A two-dimensional trion with unlike holes: a lower bound from the local energy, built term by term

Particles 1, 2 and 3 move in the xy plane with masses 2, 4 and 1 and charges 1, 1 and −1, and their centre of mass is at rest. The distances of 1 and 2 from 3 are a and b, and from each other u. Throughout, ∇² stands for Σ∇ᵢ²/mᵢ and ∇f·∇g for Σ∇ᵢf·∇ᵢg/mᵢ, summed over the moving particles. E is the ground-state energy. In units with ħ = 1, in which the Coulomb energy of unit charges at unit distance is 1,
  H = −∇²/2 + V, with V = −1/a − 1/b + 1/u.
A large variational calculation gives E ≈ −1.71062 (computed), and the continuum starts at −1.6. The task is to prove a lower bound without a basis set.

The configurations are |a − b| ≤ u ≤ a + b. The cosines of the triangle's angles at 1, 2 and 3 are c₁ = (a² + u² − b²)/(2au), c₂ = (b² + u² − a²)/(2bu) and c = (a² + b² − u²)/(2ab). The lowest state is unique and has no nodes, so it is a function of a, b and u. With Δ = ∇²,
  |∇a|² = 3/2, |∇b|² = 5/4, |∇u|² = 3/4, ∇a·∇b = c, ∇a·∇u = c₁/2, ∇b·∇u = c₂/4, Δa = 3/(2a), Δb = 5/(4b), Δu = 3/(4u).

The local energy of φ = exp(−S) is
  W = Hφ/φ = V + ΔS/2 − |∇S|²/2.
For any state ψ of this form, integration by parts gives ⟨ψ|H − W|ψ⟩ = ∫|∇ψ − ψ∇φ/φ|²/2 ≥ 0, so E ≥ inf W (Barta's inequality). Here S must be finite inside the region. It may have cusps, but no kink across a surface, which would add a delta function to W. W is concave in the coefficients of S, so optimizing them is a convex problem with one constraint for each configuration, and only a few constraints are active. Adding a multiple of f to S changes W at the rate Δf/2 − ∇S·∇f. It can raise the best bound by at most its coefficient times the sum of these rates, weighted by the active constraints' Lagrange multipliers. Limits are for ε → 0⁺. Where W diverges, the constraint is that its leading coefficient is not negative, and the rates are those of that coefficient. The rates use the printed coefficients. Multipliers and optimized values are only computed. The multipliers add up to 1, apart from those where W diverges, and negligible ones are left out. “Proved” means that W ≥ the bound, with its denominators cleared, was verified rigorously for all configurations by Bernstein subdivision. Proved bounds are rounded down, and the gaps and their percentages come from the bounds and E as printed.

Start with S = αa + βb + γu, for which
  W = (3α − 4)/(4a) + (5β − 8)/(8b) + (3γ + 8)/(8u) − 3α²/4 − 5β²/8 − 3γ²/8 − αβc − αγc₁/2 − βγc₂/4.
With γ = 0, β = 1.6 and α = 1.34, E ≥ −5.1 is proved, which leaves a gap of 3.4 to the computed E.
At the optimum, the active constraints are:
  (1) a = 1/ε + 1, b = 1, u = 1/ε (particle 1 far away, in line on the same side of 3): W → −3α²/4 − αβ − αγ/2 − 5β²/8 + βγ/4 − 3γ²/8 + 5β/8 − 1, multiplier 0.5
  (2) a = 1, b = 1/ε + 1, u = 1/ε (particle 2 far away, in line on the same side of 3): W → −3α²/4 − αβ + αγ/2 − 5β²/8 − βγ/4 − 3γ²/8 + 3α/4 − 1, multiplier 0.5
  (3) a = 1 + ε, b = ε, u = 1 (particle 2 at 3, in line on the same side of 3): εW → 5β/8 − 1, multiplier 4.8
  (4) a = ε, b = 1 + ε, u = 1 (particle 1 at 3, in line on the same side of 3): εW → 3α/4 − 1, multiplier 4.3
Constraint (1) lies on a = 1/ε + ℓ, b = ℓ, u = 1/ε for some ℓ, where
  W → (5β − 8)/(8ℓ) − 3(α + 2β/3 + γ/3)²/4 − 7(β − γ)²/24.

Each new term comes from a scan of simple ones, with constants sized from the variational wave function. Every candidate in turn is added, with all the coefficients roughly optimized, and one is picked by how much of the gap it closes, with a penalty for a long Δf. The other candidates shown are sampled afterwards, favouring those that gain, but leaving out any that beat it or nearly tie. Pairs of the candidates shown are tried too, though some may be skipped. A pair is kept only if it looks clearly better than those tried that include the term picked and have no tiny coefficient. The search also tries dropping a term that it added earlier, or changing any constant in it. These tries are reported only when they are adopted.

Round 1. About 180 candidates are tried for a term δf, including these:
  f = ln(1 − a + b + u), Δf = −3/(2a(1 − a + b + u)) + 5/(4b(1 − a + b + u)) + 3/(4u(1 − a + b + u)) − (7 − 4c − 2c₁ + c₂)/(2(1 − a + b + u)²).
  f = b²/(10 + a + u)², Δf = 5/(10 + a + u)² − 3b²/(a(10 + a + u)³) − 3b²/(2u(10 + a + u)³) − 2b(4c + c₂)/(10 + a + u)³ + 3b²(9 + 4c₁)/(2(10 + a + u)⁴).
  f = ab/(a + b), Δf = (5a⁴ + 3a³b + 2ab³ − 8abu² + 6b⁴)/(4ab(a + b)³).
  f = (a − b)²/(1 + a + b), Δf = 3(a − b)/(a(1 + a + b)) − 5(a − b)/(2b(1 + a + b)) + (11 − 8c)/(2(1 + a + b)) − 3(a − b)²/(2a(1 + a + b)²) − 5(a − b)²/(4b(1 + a + b)²) − (a − b)/(1 + a + b)² + (11 + 8c)(a − b)²/(2(1 + a + b)³).
Two more from the sample are left out, because their weighted sums of rates are unreliable.
With all the coefficients optimized again:
  f | rates at (1), (2), (3), (4) | weighted sum | best δ | bound
  ln(1 − a + b + u) | 0.63, 0, 0.63, −0.25 | 2.3 | no gain (meaning under about 1% of what is left to gain)
  b²/(10 + a + u)² | 0, 0, 0, −0.0011 | −0.0047 | no gain
  ab/(a + b) | −2.7, −2.9, 0.63, 0.75 | 3.4 | 0.35 | −4.0
  (a − b)²/(1 + a + b) | 4.5, 5.2, −0.78, −0.94 | −2.9 | no gain
Keep ab/(a + b), so that S = αa + βb + γu + δab/(a + b).
With δ = 0.35, γ = 0.4, β = 1.25 and α = 1, E ≥ −4.1 is proved, which leaves a gap of 2.4.
At the optimum, the active constraints are:
  (1) a = 1/ε² + 1/ε, b = 1/ε, u = 1/ε² (both far away, in line on the same side of 3): W → −3α²/4 − αβ − αγ/2 − αδ − 5β²/8 + βγ/4 − 5βδ/4 − 3γ²/8 + γδ/4 − 5δ²/8, multiplier 1
  (2) a = 1 + ε, b = ε, u = 1 (particle 2 at 3, in line on the same side of 3): εW → 5β/8 + 5δ/8 − 1, multiplier 3.4
  (3) a = 0.28ε, b = ε, u = 1.28ε (both at 3, in line on opposite sides of 3): the coefficient of 1/ε in W, multiplier 1.2

Round 2. About 180 candidates are tried for a term ηf, including these:
  f = ln(1 + a + b + u), Δf = 3/(2a(1 + a + b + u)) + 5/(4b(1 + a + b + u)) + 3/(4u(1 + a + b + u)) − (7 + 4c + 2c₁ + c₂)/(2(1 + a + b + u)²).
  f = (b − u)²/(1 + b + u)², Δf = 5(b − u)/(2b(1 + b + u)²) − 3(b − u)/(2u(1 + b + u)²) + (4 − c₂)/(1 + b + u)² − 5(b − u)²/(2b(1 + b + u)³) − 3(b − u)²/(2u(1 + b + u)³) − 4(b − u)/(1 + b + u)³ + 3(4 + c₂)(b − u)²/(1 + b + u)⁴.
  f = abu/(10 + a + b + u)².
  f = au/(a + u), Δf = (3a⁴ + a³u − 4ab²u − 2au³ + 6u⁴)/(4au(a + u)³).
With all the coefficients optimized again:
  f | rates at (1), (2), (3) | weighted sum | best η | bound
  ln(1 + a + b + u) | 0, 0.21, 3.6 | 5.0 | 0.84 | −2.99
  (b − u)²/(1 + b + u)² | 0, −0.47, 0 | −1.6 | no gain
  abu/(10 + a + b + u)² | −0.73, 0.0043, 0 | −0.72 | no gain
  au/(a + u) | −0.925, 0, 1.24 | 0.56 | 0.068 | −4.01
Keep ln(1 + a + b + u), so that S = αa + βb + γu + δab/(a + b) + η ln(1 + a + b + u).
With η = 0.8, δ = 0.9, γ = 0.5, β = 0.74 and α = 0.44, E ≥ −3.03 is proved, which leaves a gap of 1.3.
At the optimum, the active constraints are:
  (1) a = 1.19, b = 0.17, u = 1.02 (in line on the same side of 3): multiplier 0.47
  (2) a = 0.18, b = 1.43, u = 1.25 (in line on the same side of 3): multiplier 0.38
  (3) a = 0.17, b = 0.18, u = 0.35 (in line on opposite sides of 3): multiplier 0.15

Round 3. About 180 candidates are tried for a term ζf, including these:
  f = a²/(1 + a + b + u), Δf = 6/(1 + a + b + u) − 5a²/(4b(1 + a + b + u)²) − 3a²/(4u(1 + a + b + u)²) − a(15 + 8c + 4c₁)/(2(1 + a + b + u)²) + a²(7 + 4c + 2c₁ + c₂)/(1 + a + b + u)³.
  f = ab/(1 + a + b + u).
  f = ln(0.3 + b), Δf = 5/(4b(0.3 + b)) − 5/(4(0.3 + b)²).
  f = u², Δf = 3. It makes ε²W → −3ζ²/2 at a = 1, b = 1/ε + 1, u = 1/ε, so ζ = 0.
  f = bu/(1 + a + b + u).
  f = b²/(a + u), Δf = 5/(a + u) − 3b²/(2a(a + u)²) − 3b²/(4u(a + u)²) − b(4c + c₂)/(a + u)² + b²(9 + 4c₁)/(2(a + u)³).
  f = (a − b)²/(0.5 + u), Δf = 3(a − b)/(a(0.5 + u)) − 5(a − b)/(2b(0.5 + u)) + (11 − 8c)/(2(0.5 + u)) − 3(a − b)²/(4u(0.5 + u)²) + (a − b)(c₂ − 2c₁)/(0.5 + u)² + 3(a − b)²/(2(0.5 + u)³).
With all the coefficients optimized again:
  f | rates at (1), (2), (3) | weighted sum | best ζ | bound
  a²/(1 + a + b + u) | −1.5, 0.49, 1.5 | −0.29 | −0.65 | −2.90
  ab/(1 + a + b + u) | 0.36, 0.53, −0.077 | 0.36 | 3.0 | −2.27
  ln(0.3 + b) | −0.52, −1.5, 2.7 | −0.41 | no gain
  bu/(1 + a + b + u) | 0.10, −0.64, 0.38 | −0.14 | −0.29 | −2.96
  b²/(a + u) | 0.70, −6.3, 5.6 | −1.2 | −0.12 | −2.90
  (a − b)²/(0.5 + u) | −4.6, −5.5, 5.6 | −3.4 | −0.29 | −2.23
Keep (a − b)²/(0.5 + u), so that S = αa + βb + γu + δab/(a + b) + η ln(1 + a + b + u) + ζ(a − b)²/(0.5 + u).
With ζ = −0.3, η = 0.5, δ = 0.07, γ = 0.04, β = 1.07 and α = 0.77, E ≥ −2.24 is proved, which leaves a gap of 0.53.
At the optimum, the active constraints are:
  (1) a = 0.89, b = 0.25, u = 0.82 (66° apart as seen from 3): multiplier 0.771
  (2) a = 0.22, b = 0.83, u = 0.77 (67° apart as seen from 3): multiplier 0.22
  (3) a = 1/ε, b = 1/ε² + 1/ε, u = 1/ε² (both far away, in line on the same side of 3): multiplier 0.009
  (4) a = ε², b = ε + ε², u = ε (both at 3, in line on the same side of 3): ε²W → 3α/4 + 3δ/4 + 3η/4 − 1, multiplier 0.56

Round 4. The term ab/(a + b) now adds little, as the others alone can reach −2.23.
Drop it, so that S = αa + βb + γu + η ln(1 + a + b + u) + ζ(a − b)²/(0.5 + u).
With ζ = −0.3, η = 0.57, γ = 0.06, β = 1.07 and α = 0.77, E ≥ −2.25 is proved, which leaves a gap of 0.54.
At the optimum, the active constraints are:
  (1) a = 0.86, b = 0.25, u = 0.79 (66° apart as seen from 3): multiplier 0.79
  (2) a = 0.22, b = 0.84, u = 0.78 (67° apart as seen from 3): multiplier 0.21
  (3) a = ε², b = ε + ε², u = ε (both at 3, in line on the same side of 3): ε²W → 3α/4 + 3η/4 − 1, multiplier 0.61

Round 5. About 180 candidates are tried for a term δf, including these:
  f = ln(10 + u²), Δf = 30/(10 + u²)².
  f = u²/(0.5 + u), Δf = 3(2 + 3u + 2u²)/(1 + 2u)³.
  f = (u − a)²/(3 + a + u)³, Δf = −3(u − a)/(a(3 + a + u)³) + 3(u − a)/(2u(3 + a + u)³) + (9 − 4c₁)/(2(3 + a + u)³) − 9(u − a)²/(2a(3 + a + u)⁴) − 9(u − a)²/(4u(3 + a + u)⁴) + 9(u − a)/(3 + a + u)⁴ + 3(9 + 4c₁)(u − a)²/(3 + a + u)⁵.
  f = ln(1 + b), Δf = 5/(4b(1 + b)²).
  f = au/(3 + a + u)², Δf = 3a/(4u(3 + a + u)²) + 3u/(2a(3 + a + u)²) + c₁/(3 + a + u)² − a(9 + 4c₁)/(2(3 + a + u)³) − u(9 + 2c₁)/(3 + a + u)³ + 3au(9 + 4c₁)/(2(3 + a + u)⁴).
  f = u². It makes ε²W → −3δ²/2 at a = 1, b = 1/ε + 1, u = 1/ε, so δ = 0.
  f = b²/(1 + a + u), Δf = 5/(1 + a + u) − 3b²/(2a(1 + a + u)²) − 3b²/(4u(1 + a + u)²) − b(4c + c₂)/(1 + a + u)² + b²(9 + 4c₁)/(2(1 + a + u)³).
With all the coefficients optimized again:
  f | rates at (1), (2), (3) | weighted sum | best δ | bound
  ln(10 + u²) | 0.056, 0.075, 0 | 0.060 | 2.9 | −2.08
  u²/(0.5 + u) | 0.051, 0.16, 0 | 0.074 | 2.9 | −2.05
  (u − a)²/(3 + a + u)³ | 0.011, 0.028, 0 | 0.015 | 0.85 | −2.23
  ln(1 + b) | −0.17, −0.76, 0 | −0.29 | −0.079 | −2.21
  au/(3 + a + u)² | −0.039, 0.011, 0 | −0.029 | −1.2 | −2.21
  b²/(1 + a + u) | 0.52, −0.56, 0 | 0.29 | 0.065 | −2.22
Keep u²/(0.5 + u), so that S = αa + βb + γu + η ln(1 + a + b + u) + ζ(a − b)²/(0.5 + u) + δu²/(0.5 + u).
With δ = 2.9, ζ = −0.33, η = 0.62, γ = −2.66, β = 1 and α = 0.72, E ≥ −2.07 is proved, which leaves a gap of 0.36.
At the optimum, the active constraints are:
  (1) a = 1.2, b = 0.27, u = 1.15 (73° apart as seen from 3): multiplier 0.82
  (2) a = 0.2, b = 1.03, u = 0.97 (67° apart as seen from 3): multiplier 0.16
  (3) a = 1/ε², b = 1/ε, u = 1/ε² + 1/ε (both far away, in line on opposite sides of 3): multiplier 0.02
  (4) a = ε², b = ε + ε², u = ε (both at 3, in line on the same side of 3): ε²W → 3α/4 + 3η/4 − 1, multiplier 0.36
  (5) a = 1/ε, b = 1/ε + ε, u = ε (particles 1 and 2 together, both far away): εW → 3γ/8 + 1, multiplier 0.12

Round 6. About 180 candidates are tried for a term κf, including these:
  f = (a − b)²/(1 + a + b)³, Δf = 3(a − b)/(a(1 + a + b)³) − 5(a − b)/(2b(1 + a + b)³) + (11 − 8c)/(2(1 + a + b)³) − 9(a − b)²/(2a(1 + a + b)⁴) − 15(a − b)²/(4b(1 + a + b)⁴) − 3(a − b)/(1 + a + b)⁴ + 3(11 + 8c)(a − b)²/(1 + a + b)⁵.
  f = ab/(2 + a + b)², Δf = 5a/(4b(2 + a + b)²) + 3b/(2a(2 + a + b)²) + 2c/(2 + a + b)² − a(15 + 8c)/(2(2 + a + b)³) − b(9 + 4c)/(2 + a + b)³ + 3ab(11 + 8c)/(2(2 + a + b)⁴).
  f = ln(0.3 + b²), Δf = 5/(0.3 + b²) − 5b²/(0.3 + b²)².
  f = (u − a)²/(1 + a + u), Δf = −3(u − a)/(a(1 + a + u)) + 3(u − a)/(2u(1 + a + u)) + (9 − 4c₁)/(2(1 + a + u)) − 3(u − a)²/(2a(1 + a + u)²) − 3(u − a)²/(4u(1 + a + u)²) + 3(u − a)/(1 + a + u)² + (9 + 4c₁)(u − a)²/(2(1 + a + u)³).
  f = ab/(1 + a + b)², Δf = 5a/(4b(1 + a + b)²) + 3b/(2a(1 + a + b)²) + 2c/(1 + a + b)² − a(15 + 8c)/(2(1 + a + b)³) − b(9 + 4c)/(1 + a + b)³ + 3ab(11 + 8c)/(2(1 + a + b)⁴).
  f = (a − b)/(1 + a + b), Δf = 3/(2a(1 + a + b)) − 5/(4b(1 + a + b)) − 3(a − b)/(2a(1 + a + b)²) − 5(a − b)/(4b(1 + a + b)²) − 1/(2(1 + a + b)²) + (11 + 8c)(a − b)/(2(1 + a + b)³).
  f = u²/(1 + a + b)², Δf = 3/(1 + a + b)² − 3u²/(a(1 + a + b)³) − 5u²/(2b(1 + a + b)³) − 2u(2c₁ + c₂)/(1 + a + b)³ + 3u²(11 + 8c)/(2(1 + a + b)⁴).
With all the coefficients optimized again:
  f | rates at (1), (2), (3), (4), (5) | weighted sum | best κ | bound
  (a − b)²/(1 + a + b)³ | 0.21, 0.073, 0, 0, 0 | 0.18 | 0.065 | −2.04
  ab/(2 + a + b)² | −0.050, 0.047, 0, 0, 0 | −0.033 | −0.41 | −2.04
  ln(0.3 + b²) | 2.4, −2.0, 0, 0, 0 | 1.6 | 0.024 | −2.02
  (u − a)²/(1 + a + u) | 0.36, 0.32, 0, 0, −1.1 | 0.21 | no gain
  ab/(1 + a + b)² | −0.14, 0.012, 0, 0, 0 | −0.11 | −0.19 | −2.04
  (a − b)/(1 + a + b) | −0.15, 0.90, 0, 0.75, 0 | 0.29 | 0.024 | −2.04
  u²/(1 + a + b)² | 0.39, 0.47, 0, 0, 0 | 0.40 | 0.21 | −1.98
Keep u²/(1 + a + b)², so that S = αa + βb + γu + η ln(1 + a + b + u) + ζ(a − b)²/(0.5 + u) + δu²/(0.5 + u) + κu²/(1 + a + b)².
With κ = 0.2, δ = 2.7, ζ = −0.336, η = 0.6, γ = −2.65, β = 1.05 and α = 0.75, E ≥ −1.99 is proved, which leaves a gap of 0.28.

So far, S = 0.75a + 1.05b − 2.65u + 0.6 ln(1 + a + b + u) − 0.336(a − b)²/(0.5 + u) + 2.7u²/(0.5 + u) + 0.2u²/(1 + a + b)²
gives E ≥ −1.99. The gap is 8.2% of the first one, and 250% of the binding energy. Optimized, all the terms give −1.98, and leaving out one that was added earlier would give:
  without ln(1 + a + b + u): −5.1
  without (a − b)²/(0.5 + u): −5.1
  without u²/(0.5 + u): −2.16

The search went further. Those steps are left out, as each gained little or was not proved, but they did lead to a better bound. The best one proved is E ≥ −1.97, which leaves a gap of 0.26, and comes from
  S = 0.724a + 1.046b − 2.6u + 0.61 ln(1 + a + b + u) − 0.34(a − b)²/(0.5 + u) + 2.5u²/(0.5 + u) + 0.15u²/(1 + a + b)² + ln(10 + u²).